Two biased qubits with XX coupling, and one mode with anisotropic coupling

With Pauli matrices X, Y, Z and an untruncated oscillator a, in units of a's quantum,
H = 0.5(X₁ + X₂) + Z₁ + 2Z₂ + 0.25X₁X₂ + a†a + [(X₁ + 0.5iY₁ + 0.5X₂ + 0.25iY₂)a† + h.c.].
Bound the ground energy E from below, by sums of squares and by constraints on the ground state's moments.

Bounds are rounded outwards (lower ones down, upper ones up). Gaps and percentages come from the printed numbers, unless stated otherwise.

H is real. A Ritz state with up to 16 quanta gives E ≤ −4.3164116, which is S ≈ 1.15 below the uncoupled level at −3.164. Dropping the square A†A with A = X₁ + 0.5iY₁ + 0.5X₂ + 0.25iY₂ + a leaves −1.5625 + 0.5(X₁ + X₂) + 2Z₁ + 2.25Z₂ − 0.75X₁X₂ − 0.25Y₁Y₂, so E ≥ −6.0070, a gap of 1.5 S.

Any other squares A†A may be dropped too, if what remains acts on the qubits alone. Letting A combine a, a† and qubit operators of the same symmetry gives −4.4437, closing 92% of that gap. Further terms in A, the best pair first, with the runners-up in brackets:
Z₁a and Z₁a†: −4.3502, 98% closed (in their place, the pair with X₁X₂a would reach about −4.3537 and that with Z₁Z₂a −4.3619).
X₁a and X₁a†: −4.3180, 99.9% closed (in their place, the pair with iY₁a would reach about −4.3180 and that with X₂a −4.3188).

Pruned and rounded, such a certificate is H = R + Σ Qᵢⱼvᵢ†vⱼ, with Q positive semidefinite and given by its lower triangle:
v = (X₁, iY₁, iY₂, Z₁X₂, iZ₁Y₂, Z₁Z₂, a, a†, Z₁a, Z₁a†),
Q = [0.68; −0.502, 0.958; 0.058, −0.007, 0.011; −0.03, 0.206, −0.03, 0.856; 0.102, −0.239, 0.035, −0.738, 0.773; 0.128, −0.228, 0.01, −0.109, 0.28, 0.294; 0.259, 0.081, 0.043, −0.037, −0.013, −0.102, 0.285; 0.146, −0.212, 0.004, 0.037, 0.027, 0.102, −0.027, 0.073; 0.025, 0.348, 0.021, 0.271, −0.06, 0.146, 0.059, 0.013, 0.504; −0.182, 0.247, −0.019, 0.229, −0.271, −0.146, −0.013, −0.059, 0.027, 0.138].
Expanding reproduces H's terms with oscillators, for example:
X₁a: 0.259 + 0.146 + 0.348 + 0.247 = 1
iY₁a: −0.025 − 0.182 − 0.081 − 0.212 = −0.5
X₂a: 0.271 + 0.229 = 0.5
iY₂a: −0.043 + 0.004 + 0.06 − 0.271 = −0.25
a†a: 0.285 + 0.073 + 0.504 + 0.138 = 1
Z₂a: 0.146 − 0.146 = 0
Z₁X₂a: −0.037 + 0.037 = 0
iZ₁Y₂a: −0.021 − 0.019 + 0.013 + 0.027 = 0
Z₁Z₂a: −0.102 + 0.102 = 0
a²: −0.027 + 0.027 = 0
What remains is R = −3.783 + 0.5X₁ + 0.044Z₁ − 0.06X₂ + 0.524Z₂ − 0.162X₁X₂ + 0.456X₁Z₂ − 0.19Y₁Y₂ − 0.02Z₁X₂ − 0.06Z₁Z₂, whose lowest eigenvalue gives E ≥ −4.423. This short version closes 94% of the first gap.

Allowing every A that is linear in the oscillator is the same as minimizing ⟨H⟩ over moments of degree 2 with all ⟨A†A⟩ ≥ 0, and gives −4.316481. An eigenstate also has ⟨[H, O]⟩ = 0, which that optimum violates. Of the most violated cases, these four gain most, with shares from unrounded bounds:
[H, Z₁X₂a] = −0.5Z₁ − 0.5X₁X₂ − iY₁X₂ + 0.25Z₁Z₂ − 0.5iY₁a − iY₁X₂a − Z₁X₂a + 4iZ₁Y₂a + X₁X₂a² − X₁X₂a†a − 2i(Y₁X₂a² + Y₁X₂a†a) − 0.5(Z₁Z₂a² − Z₁Z₂a†a) has the mean 0.0030. Imposed alone, it closes 1.4% of what is left.
[H, Y₁Y₂a] = −0.25iY₁ − 0.5iY₂ + 0.5iY₁Z₂ + iZ₁Y₂ − 2iX₁Y₂a − 4iY₁X₂a − Y₁Y₂a + i(Y₁Z₂a + Z₁Y₂a) + i(Y₁Z₂a² + Y₁Z₂a†a) + 2i(Z₁Y₂a² + Z₁Y₂a†a) has the mean −0.0026. Imposed alone, it closes under 1% of what is left.
[H, Z₁a] = −0.5X₁ − iY₁ − 0.5Z₁X₂ − 0.25iZ₁Y₂ − iY₁a − Z₁a − 0.5iY₁X₂a + X₁a² − X₁a†a − 2i(Y₁a² + Y₁a†a) has the mean −0.0019. Imposed alone, it closes under 1% of what is left.
[H, X₁X₂a] = −0.5X₁ − X₂ + 0.25X₁Z₂ + 0.5Z₁X₂ − X₁X₂a + 4iX₁Y₂a + 2iY₁X₂a − 0.5(X₁Z₂a² − X₁Z₂a†a) − Z₁X₂a² + Z₁X₂a†a has the mean 0.0013. Imposed alone, it closes under 1% of what is left.
A ground state has ⟨O†[H, O]⟩ ≥ 0 as well, since O cannot lower its energy. One case limits the fourth moment:
O = a²: ⟨2X₁a†²a + iY₁a†²a + X₂a†²a + 0.5iY₂a†²a + 2a†²a²⟩ ≤ 0.

In the table O runs over the products whose commutator fits the degree, and ⟨Oᵢ†[H, Oⱼ]⟩ is a positive matrix. A row keeps the bound from a subset of its constraints if that came out higher.
constraints | moments | lower bound | gap/S | time
degree 2: squares | 51 | −4.316481 | 6.0e-5 | 10 ms
and [H, O] | 51 | −4.3164190 | 6.4e-6 | 10 ms
and O†[H, O] | 51 | −4.3164184 | 5.9e-6 | 30 ms
degree 4: squares alone | 125 | −4.316481 | 6.0e-5 | 30 ms
and O†[H, O] for O = a² | 125 | −4.316449 | 3.3e-5 | 40 ms
and [H, O] | 125 | −4.3164152 | 3.1e-6 | 40 ms
and O†[H, O] | 125 | −4.3164152* | 3.1e-6 | 0.2 s
*Proved, but the solver was too inaccurate to tell whether these constraints give more.
Squares of degree 4 alone gain nothing, as their quartic terms cannot cancel. The solver's residuals are bounded with the ground state's ‖aᵏψ‖ ≤ 2.25ᵏ, which follows from taking those powers for O. Maximizing ⟨H⟩ under the last row's constraints gives E ≤ −4.3164051 with no trial state.

With ⟨H⟩ held below the Ritz bound, the sixth row encloses these moments of the equal mixture of ground states:
moment | first row's optimum (uncertified) | proved
⟨X₁⟩ | −0.829 | [−0.8289, −0.8288]
⟨Z₁⟩ | −0.427 | [−0.4273, −0.4272]
⟨X₂⟩ | −0.533 | [−0.5333, −0.5332]
⟨Z₂⟩ | −0.813 | [−0.8125, −0.8124]
⟨X₁X₂⟩ | 0.460 | [0.4600, 0.4601]
⟨X₁a⟩ | −1.025 | [−1.0253, −1.0251]
⟨iY₁a⟩ | 0.158 | [0.1581, 0.1582]
⟨X₂a⟩ | −0.692 | [−0.6922, −0.6921]
⟨iY₂a⟩ | 0.113 | [0.1131, 0.1132]